Moment bounds for ions of spin 1/2 and 1 joined by two ligands at 80°

The cluster has seven orbitals and 11 electrons, with model parameters in eV:
- ion A: orbital d₁ at ε = −1; U = 6
- ligands L and M: orbitals x and y at ε = −6; U = 4, J = 1.2
- ion B: orbitals d₁ and d₂ at ε = −5; U = 6, J = 1
Each atom has Σ εᵢnᵢ + U Σ nᵢ↑nᵢ↓, plus Kanamori's (U − 5J/2)nᵢnⱼ − 2J Sᵢ·Sⱼ + J(c†ᵢ↑c†ᵢ↓cⱼ↓cⱼ↑ + h.c.) for each pair of its orbitals. The hopping −t Σσ (c†ᵢσ cⱼσ + h.c.) has t = 0.77 for A(d₁)–L(x) and A(d₁)–M(x); t = −0.77 for B(d₁)–L(x) and B(d₁)–M(x); t = 0.92 for A(d₁)–L(y), B(d₁)–L(y), A(d₁)–M(y) and B(d₁)–M(y).

E(S) is this finite model's lowest energy with total spin S, measured from −32 eV, the rounded minimum without hopping. Do high-degree operators on single atoms or bilinears between atoms give the better lower bound?

Bounds are rounded outwards (lower ones down, upper ones up). Gaps and percentages come from the printed numbers, and those marked ≤ are rounded up.

Writing n(s) for n electrons with spin s, the interacting atoms have these lowest energies at and near their fillings:
- A: 0(0) at 0; 1(1/2) at −1; 2(0) at 4
- L and M: 2(0) at −9.2; 2(1) at −11.6; 3(1/2) at −12; 4(0) at −12
- B: 1(1/2) at −5; 2(0) at −5; 2(1) at −7; 3(1/2) at −2

Without hopping, a lowest state has 1(1/2) on A, 4(0) on L, 4(0) on M and 2(1) on B, at −1 − 12 − 12 − 7. With it, numerical eigenvectors give E(1/2) ≤ −1.04096 and E(3/2) ≤ −1.03898. For certified lower bounds we minimize ⟨H⟩ over symmetric moments that make ⟨X†Y⟩ positive semidefinite for X and Y in one list for the whole cluster, in a state annihilated by Σnᵢ − 11, by the total Sᶻ − S and S⁺, and by operators that lead to an impossible sector. The list always has 1, c, c† and the bilinears within each atom.

One route adds the bilinears between atoms, which gives the D, Q and G conditions. The other makes each interacting atom's density matrix positive, and adds the spin-½ parts of its cubic operators c†cc and quintic ones c†c†ccc, with adjoints, in which just one orbital, a hopping one, appears an odd number of times. For example, with L's orbitals numbered in order, the commutator of c₁↑ with that atom's energy is −6c₁↑ + 4n₁↓c₁↑ + 0.4n₂↑c₁↑ + 1.6n₂↓c₁↑ − 1.2S⁻₂c₁↓ + 1.2c†₁↓c₂↓c₂↑. Spin dressing adds Sᶻc↑ + S⁻c↓, with an ion's spin and another atom's hopping electron.

constraints | moments for each S | seconds | E(1/2) ≥ | E(3/2) ≥ | gap/|E(1/2)|
atomic density matrices | 179, 179 | 0.2 | −1.292 | −1.0404 | 24%
those + cubic | 433, 433 | 1.1 | −1.1080 | −1.03900 | 6.4%
those + cubic + quintic | 937, 937 | 5.4 | −1.1032 | −1.03900 | 6.0%
DQG | 595, 595 | 2.2 | −1.04097 | −1.03899 | ≤0.01%
DQG + atomic density matrices | 607, 607 | 3.8 | −1.04097 | −1.03899 | ≤0.01%
both routes | 1271, 1271 | 22 | −1.04097 | −1.03899 | ≤0.01%
both + spin dressing | 1621, 1621 | 35 | −1.04097 | −1.03899 | ≤0.01%

For the doublet, which hopping takes down to −1.04 eV, DQG ends within 0.01 meV, while the atomic route leaves 62.24 meV. The trial states put the quartet 1.98 meV above the doublet, and the table proves at least 1.97 meV. These are some uncertified optimal moments for S = 1/2, each rounded on its own, where a hop is Σσ (c†c + h.c.).

mean of | first row | with cubic | DQG | last row | trial state, symmetrized
electrons in A(d₁) | 1.000 | 1.032 | 1.085 | 1.085 | 1.085
electrons in L(x) | 1.985 | 1.960 | 1.967 | 1.967 | 1.967
electrons in L(y) | 1.887 | 1.938 | 1.947 | 1.947 | 1.947
electrons in B(d₁) | 1.000 | 1.047 | 1.085 | 1.085 | 1.085
electrons in B(d₂) | 1.256 | 1.125 | 1.000 | 1.000 | 1.000
spin squared on A | 0.750 | 0.725 | 0.686 | 0.686 | 0.686
spin squared on B | 1.679 | 1.782 | 1.893 | 1.893 | 1.893
hop A(d₁)–L(x) | 0.097 | 0.275 | 0.237 | 0.237 | 0.237
hop A(d₁)–L(y) | 0.619 | 0.360 | 0.318 | 0.318 | 0.318
hop L(x)–B(d₁) | −0.095 | −0.266 | −0.237 | −0.237 | −0.237
hop L(y)–B(d₁) | 0.617 | 0.349 | 0.318 | 0.318 | 0.318
spin product of A and B | −0.765 | −0.814 | −0.875 | −0.875 | −0.875

Scaling every hopping changes the comparison as follows, leaving out S = 3/2 (within 1 meV throughout).

S | factor | E(S) ≤ | with cubic | gap | DQG | gap
1/2 | 0.25 | −0.071435 | −0.07173 | 0.41% | −0.071436 | ≤0.01%
1/2 | 0.5 | −0.27977 | −0.2847 | 1.8% | −0.27978 | ≤0.01%
1/2 | 2 | −3.43809 | −4.005 | 16% | −3.43812 | ≤0.01%
1/2 | 4 | −12.48381 | −12.651 | 1.3% | −12.48385 | ≤0.01%